Counting the bound states of a well between two plateaus

A particle on the line has H = −d²/dx² + V with V = −(1/4) tanh⁴x − (1/2) tanh³x + 8 tanh²x (ħ²/2m = 1). How many levels E₀ < E₁ < … lie below the continuum? Also enclose the highest of them.

Bounds are rounded outwards (lower ones down, upper ones up). Gaps and percentages come from the rounded numbers as printed.

Put t = tanh x ∈ (−1, 1), so that t′ = 1 − t² and V = −t⁴/4 − t³/2 + 8t², which tends to 33/4 on the left and 29/4 on the right. The continuum starts at 29/4, which is also the min–max value of any level that doesn't exist.

The Rosen–Morse potential V₀ = 70t²/9 − 7t/18 has levels eₙ = 70/9 − (7/3 − n)² − (49/1296)/(7/3 − n)² while 7/3 − n > √7/6, and a continuum from 133/18. Since
  V − V₀ + 5/36 = −t⁴/4 − t³/2 + 2t²/9 + 7t/18 + 5/36 = (1 − t)[(t + 2/5)²(t/4 + 11/20) + (43t/900 + 229/4500)] ≥ 0
min–max gives E₂ ≥ 133/18 − 5/36 = 29/4. So there are at most two levels.

Take φ = (sech x)^(3/2) and the orthogonal χ = tφ. Matrix elements are taken as (g, Hh) = ∫(g′h′ + Vgh). Averaging over the normalized φ², (n + 3)⟨tⁿ⁺¹⟩ = n⟨tⁿ⁻¹⟩, so ⟨t⟩ = 0, ⟨t²⟩ = 1/4, ⟨t³⟩ = 0, ⟨t⁴⟩ = 1/8, ⟨t⁵⟩ = 0 and ⟨t⁶⟩ = 5/64. Then
  (φ, Hφ) = ⟨−t⁴/4 − t³/2 + 41t²/4⟩ = −1/32 + 41/16 = 81/32
  (φ, Hχ) = ⟨−t⁵/4 − t⁴/2 + 47t³/4 − 3t/2⟩ = −1/16
  (χ, Hχ) = ⟨−t⁶/4 − t⁵/2 + 57t⁴/4 − 5t² + 1⟩ = −5/256 + 57/32 − 5/4 + 1 = 387/256
  ‖χ‖² = ⟨t²⟩ = 1/4
The Ritz values solve (E − 81/32)(E − 387/64) = 1/64, so E₀ ≤ 549/128 − √((225/128)² + 1/64) < 2.527 and E₁ ≤ 549/128 + √((225/128)² + 1/64) < 6.052. That is below 29/4, so the count is exactly two.

The Rosen–Morse potential V₀ = 3149t²/400 − 47t/100 has levels eₙ = 3149/400 − (47/20 − n)² − (2209/40000)/(47/20 − n)² while 47/20 − n > √94/20, and a continuum from 2961/400. Since
  V − V₀ + 1/6 = −t⁴/4 − t³/2 + 51t²/400 + 47t/100 + 1/6 = (t + 3/5)²[(1 − t)(t/4 + 9/20) + 51/9250] + (147/74000)(t − 122/105)² ≥ 0
min–max gives E₁ ≥ 109709/18225 − 1/6 = 213343/36450.

So 5.853 ≤ E₁ ≤ 6.052, a gap of 16% of its binding energy (1.25). Numerically (uncertified) E₁ ≈ 6.0032. On the same scale the lower bound misses it by 12%, and the upper by 3.9%.